A lower bound worked in full for SiS₂⁺ with S1–Si–S2 at 90°, (5e, 4o)

The model geometry is linear, with these bond lengths in Å: each Si–S 1.96. From there the angle S1–Si–S2 is set to 90°. H is the Coulomb Hamiltonian of 5 electrons in the 4 natural orbitals of a ²A₂ CASSCF/cc-pVDZ solution, with 20 inner orbitals (10 a₁, 1 a₂, 2 b₁, 7 b₂) kept full.

Orbitals (C2v labels; main atomic weights):
1 (b₂): nonbonding; S 3s 59%, S 3p 39%
2 (b₁): π(Si–S); S 3p 63%, Si 3p 35%
3 (a₂): nonbonding π; S 3p 99%
4 (b₁): π*(Si–S); Si 3p 62%, S 3p 36%

With E_pq = Σ_σ a†_pσ a_qσ, and leaving out the constant energy of the nuclei and inner orbitals, H = Σ h_pq E_pq + ½ Σ (pq|rs)(E_pq E_rs − δ_qr E_ps). The integrals below, rounded to whole millihartrees (mEh), define this finite model, whose lower bounds say nothing about the continuum. Those not related to them by permutation symmetry are zero.
h₁₁ = −2036, h₂₂ = −1746, h₃₃ = −1713, h₄₄ = −1438, h₂₄ = −106
(11|11) = 361, (22|22) = 314, (33|33) = 335, (44|44) = 315, (11|22) = 273, (11|33) = 312, (11|44) = 265, (22|33) = 306, (22|44) = 302, (33|44) = 284
(12|12) = 17, (13|13) = 37, (14|14) = 23, (23|23) = 102, (24|24) = 62, (34|34) = 64
(11|24) = 53, (12|14) = 19, (23|34) = 75, (24|33) = 46, (24|44) = −22

Enclose its lowest doublet energy E by a trial state and a certificate short enough to check.

Energy bounds are rounded outwards (lower ones down, upper ones up), and floors on eigenvalues and the certificate's constant are rounded down. Gaps come from the printed energies.

The determinant Φ with occupations |2210⟩ has E₀ = 2h₁₁ + 2h₂₂ + h₃₃ + (11|11) + (22|22) + 4(11|22) + 2(11|33) + 2(22|33) − 2(12|12) − (13|13) − (23|23) = −6447. These orthogonal functions have its spin:
E₃₂E₄₃Φ, with squared norm 2 and coupling to Φ −h₂₄ − 2(11|24) + (12|14) + 2(23|34) − (24|33) = 123
E₄₂²Φ/2, with coupling to Φ (24|24) = 62, lies −2h₂₂ + 2h₄₄ − (22|22) + (44|44) − 4(11|22) + 4(11|44) − 2(22|33) + 2(33|44) + 2(12|12) − 2(14|14) + (23|23) − (34|34) = 567 above it
On Φ and these, H − E₀ has the lower triangle [0; 123, 786; 62, −80, 567]. The coefficients 1, −0.16, −0.13 give E ≤ −6447 − 29.1041/1.0681 ≤ −6474.24. Full CI, which is numerically exact, gives E ≤ −6479.868, so the correlation energy E₀ − E is 32.868 mEh.

On 5 electrons, H is a sum over pairs of K = (h + h′)/4 + v, where h and h′ act on the pair's two electrons and v is their repulsion. A doublet has on average 4 singlet and 6 triplet pairs. Each costs at least K's lowest eigenvalue for its spin (the D condition). The normalized pair 11 has 2×(−2036)/4 + 361 = −657.0, and 12 has (−2036 − 1746)/4 + 273 ± 17. Here are K's blocks, as rounded lower triangles, each with a floor on its eigenvalues that was proved by exact elimination.
Singlet 11, 22, 24, 33, 44: [−657.0; 17.0, −559.0; 26.9, −37.5, −432.0; 37.0, 102.0, 106.1, −521.5; 23.0, 62.0, −68.6, 64.0, −404.0] ≥ −686.7
Singlet 12, 14: [−655.5; 45.5, −580.5] ≥ −677.0
Singlet 13: at least −588.3
Singlet 23, 34: [−456.8; 94.5, −439.8] ≥ −543.2
Triplet 12, 14: [−689.5; 7.5, −626.5] ≥ −690.4
Triplet 13: at least −662.3
Triplet 23, 34: [−660.8; 55.5, −567.8] ≥ −686.8
Triplet 24: −556.0
So E ≥ −4×686.7 − 6×690.4 = −6889.2, a gap of 1245% of the correlation energy.

Holes give the Q condition. The full shell has the Fock elements F₁₁ = −2036 + 361 + 2×273 − 17 + 2×312 − 37 + 2×265 − 23 = −52, F₂₂ = −1746 + 314 + 2×273 − 17 + 2×306 − 102 + 2×302 − 62 = 149, F₃₃ = −1713 + 335 + 2×312 − 37 + 2×306 − 102 + 2×284 − 64 = 223, F₄₄ = −1438 + 315 + 2×265 − 23 + 2×302 − 62 + 2×284 − 64 = 430 and F₂₄ = −24, and the energy tr(h + F) = −6183. Its 3 holes have −F for h and the same repulsion, and form 1.5 singlet and 1.5 triplet pairs.
Singlet 11, 22, 24, 33, 44: [413.0; 17.0, 165.0; 26.9, 17.0, 74.5; 37.0, 102.0, 106.1, 112.0; 23.0, 62.0, −14.1, 64.0, −115.0] ≥ −144.5
Singlet 12, 14: [241.5; 84.0, 99.0] ≥ 60.1
Singlet 13: 263.5
Singlet 23, 34: [222.0; 133.0, 21.5] ≥ −44.9
Triplet 12, 14: [207.5; 46.0, 53.0] ≥ 40.3
Triplet 13: 189.5
Triplet 23, 34: [18.0; 17.0, −106.5] ≥ −108.8
Triplet 24: −49.5
So E ≥ −6183 − 1.5×144.5 − 1.5×108.8 ≥ −6563.0, a gap of 253%.

Subtracting squares first does better. Let γ_pq = ⟨E_pq⟩ and Γ_pq,rs = Σ_στ ⟨a†_pσ a†_qτ a_sτ a_rσ⟩ = Γ_qp,sr = Γ_rs,pq in a real state, so that ⟨H⟩ = Σ h_pq γ_pq + ½ Σ (pr|qs) Γ_pq,rs. ‖B‖² is ⟨B†B⟩ summed over any spin components, P†_pq = a†_p↑a†_q↓ + a†_q↑a†_p↓ (one term if p = q), T†_pq creates a normalized triplet pair, and σ_pq = a†_p σ a_q with Pauli's matrices.
s₁ = ‖P†₂₂ + 0.64P†₃₃ + 0.16P†₄₄‖² = 1.4352 − γ₂₂ − 0.4096γ₃₃ − 0.0256γ₄₄ + 0.5Γ₂₂,₂₂ + 0.2048Γ₃₃,₃₃ + 0.0128Γ₄₄,₄₄ + 0.64Γ₂₂,₃₃ + 0.16Γ₂₂,₄₄ + 0.1024Γ₃₃,₄₄
s₂ = ‖P†₁₄ + 0.36P†₁₂‖² = 2.2592 − 1.1296γ₁₁ − 0.1296γ₂₂ − γ₄₄ − 0.72γ₂₄ + 0.1296Γ₁₂,₁₂ + 0.1296Γ₁₂,₂₁ + Γ₁₄,₁₄ + Γ₁₄,₄₁ + 0.72Γ₁₂,₁₄ + 0.72Γ₁₂,₄₁
s₃ = ‖σ₁₄ − 0.05σ₄₁‖² = 0.0075γ₁₁ + 3γ₄₄ − 2.005Γ₁₄,₁₄ − 1.0025Γ₁₄,₄₁ + 0.3Γ₁₁,₄₄
s₄ = ‖E₂₃ + 0.56E₃₄ + 0.24E₄₃ + 0.23E₃₂‖² = 0.0529γ₂₂ + 1.0576γ₃₃ + 0.3136γ₄₄ + 0.2576γ₂₄ + 1.0529Γ₂₃,₃₂ + 0.3712Γ₃₄,₄₃ + 0.46Γ₂₂,₃₃ + 0.7376Γ₂₃,₃₄ + 1.2304Γ₂₄,₃₃ + 0.2688Γ₃₃,₄₄
s₅ = ‖T†₁₄ + 0.17T†₁₂‖² = 3.0867 − 1.54335γ₁₁ − 0.04335γ₂₂ − 1.5γ₄₄ − 0.51γ₂₄ + 0.01445Γ₁₂,₁₂ − 0.01445Γ₁₂,₂₁ + 0.5Γ₁₄,₁₄ − 0.5Γ₁₄,₄₁ + 0.17Γ₁₂,₁₄ − 0.17Γ₁₂,₄₁
s₆ = ‖P†₁₃‖² = 2 − γ₁₁ − γ₃₃ + Γ₁₃,₁₃ + Γ₁₃,₃₁
s₇ = ‖P†₁₁ + 0.1P†₂₂ + 0.07P†₄₄‖² = 1.0149 − γ₁₁ − 0.01γ₂₂ − 0.0049γ₄₄ + 0.5Γ₁₁,₁₁ + 0.005Γ₂₂,₂₂ + 0.00245Γ₄₄,₄₄ + 0.1Γ₁₁,₂₂ + 0.07Γ₁₁,₄₄ + 0.007Γ₂₂,₄₄
s₈ = ‖P†₁₂ − 0.36P†₁₄‖² = 2.2592 − 1.1296γ₁₁ − γ₂₂ − 0.1296γ₄₄ + 0.72γ₂₄ + Γ₁₂,₁₂ + Γ₁₂,₂₁ + 0.1296Γ₁₄,₁₄ + 0.1296Γ₁₄,₄₁ − 0.72Γ₁₂,₁₄ − 0.72Γ₁₂,₄₁
s₉ = ‖P†₁₁ + 0.73P†₃₃‖² = 1.5329 − γ₁₁ − 0.5329γ₃₃ + 0.5Γ₁₁,₁₁ + 0.26645Γ₃₃,₃₃ + 0.73Γ₁₁,₃₃

In ⟨H⟩ − 67s₁ − 115.2s₂ − 16s₃ − 119s₄ − 96.8s₅ − 73.3s₆ − 181s₇ − 39.8s₈ − 49s₉, these coefficients change:
constant: −1.4352×67 − 2.2592×115.2 − 3.0867×96.8 − 2×73.3 − 1.0149×181 − 2.2592×39.8 − 1.5329×49 ≥ −1150.54
γ₁₁: −2036 + 1.1296×115.2 − 0.0075×16 + 1.54335×96.8 + 73.3 + 181 + 1.1296×39.8 + 49 ≈ −1408.34
γ₂₂: −1746 + 67 + 0.1296×115.2 − 0.0529×119 + 0.04335×96.8 + 0.01×181 + 39.8 ≈ −1624.56
γ₃₃: −1713 + 0.4096×67 − 1.0576×119 + 73.3 + 0.5329×49 ≈ −1712
γ₄₄: −1438 + 0.0256×67 + 115.2 − 3×16 − 0.3136×119 + 1.5×96.8 + 0.0049×181 + 0.1296×39.8 ≈ −1255.16
γ₂₄: −212 + 0.72×115.2 − 0.2576×119 + 0.51×96.8 − 0.72×39.8 ≈ −139
Γ₁₁,₁₁: 180.5 − 0.5×181 − 0.5×49 = 65.5
Γ₁₂,₁₂: 273 − 0.1296×115.2 − 0.01445×96.8 − 39.8 ≈ 216.87
Γ₁₂,₂₁: 17 − 0.1296×115.2 + 0.01445×96.8 − 39.8 ≈ −36.33
Γ₁₃,₁₃: 312 − 73.3 = 238.7
Γ₁₃,₃₁: 37 − 73.3 = −36.3
Γ₁₄,₁₄: 265 − 115.2 + 2.005×16 − 0.5×96.8 − 0.1296×39.8 ≈ 128.32
Γ₁₄,₄₁: 23 − 115.2 + 1.0025×16 + 0.5×96.8 − 0.1296×39.8 ≈ −32.92
Γ₂₂,₂₂: 157 − 0.5×67 − 0.005×181 ≈ 122.6
Γ₂₃,₃₂: 102 − 1.0529×119 ≈ −23.3
Γ₃₃,₃₃: 167.5 − 0.2048×67 − 0.26645×49 ≈ 140.72
Γ₃₄,₄₃: 64 − 0.3712×119 ≈ 19.83
Γ₄₄,₄₄: 157.5 − 0.0128×67 − 0.00245×181 ≈ 156.2
Γ₁₁,₂₂: 17 − 0.1×181 = −1.1
Γ₁₁,₃₃: 37 − 0.73×49 = 1.23
Γ₁₁,₄₄: 23 − 0.3×16 − 0.07×181 = 5.53
Γ₁₂,₁₄: 106 − 0.72×115.2 − 0.17×96.8 + 0.72×39.8 ≈ 35.26
Γ₁₂,₄₁: 38 − 0.72×115.2 + 0.17×96.8 + 0.72×39.8 ≈ 0.17
Γ₂₂,₃₃: 102 − 0.64×67 − 0.46×119 = 4.38
Γ₂₂,₄₄: 62 − 0.16×67 − 0.007×181 ≈ 50.01
Γ₂₃,₃₄: 150 − 0.7376×119 ≈ 62.23
Γ₂₄,₃₃: 150 − 1.2304×119 ≈ 3.58
Γ₃₃,₄₄: 64 − 0.1024×67 − 0.2688×119 ≈ 25.15
Sharing each, unrounded, among its equal moments gives new integrals, and a new K.
Singlet 11, 22, 24, 33, 44: [−573.17; −1.10, −567.09; 26.87, −24.57, −355.93; 1.23, 4.38, 2.53, −574.55; 5.53, 50.01, −55.68, 25.15, −315.18] ≥ −577.69
Singlet 12, 14: [−577.68; 0.34, −570.47] ≥ −577.70
Singlet 13: at least −577.69
Singlet 23, 34: [−551.43; 59.74, −437.96] ≥ −577.09
Triplet 12, 14: [−505.02; 0.17, −504.63] ≥ −505.09
Triplet 13: at least −505.09
Triplet 23, 34: [−504.84; 2.49, −477.62] ≥ −505.07
Triplet 24: at least −479.93
So E ≥ −1150.54 − 4×577.70 − 6×505.09 = −6491.88, a gap of 37%, and with the short trial state −6491.88 ≤ E ≤ −6474.24.

What each square buys, with the weights optimized afresh each time:
square | E ≥ with those up to it | E ≥ with all but it
s₁ | −6811 | −6556.8
s₂ | −6767 | −6656.4
s₃ | −6751 | −6534.6
s₄ | −6715 | −6734
s₅ | −6689 | −6608.3
s₆ | −6662.2 | −6639.7
s₇ | −6619.8 | −6649.6
s₈ | −6559.6 | −6600.7
s₉ | −6491.3 | −6559.6

A semidefinite program over all squares of aa, a†a† and a†a (DQG) certifies −6480.874 (a gap of 3.1%, in 0.04 s). Adding T1 and T2′, the sums of two squares of cubic operators whose three-electron terms cancel, gives −6479.869 (exact but for rounding).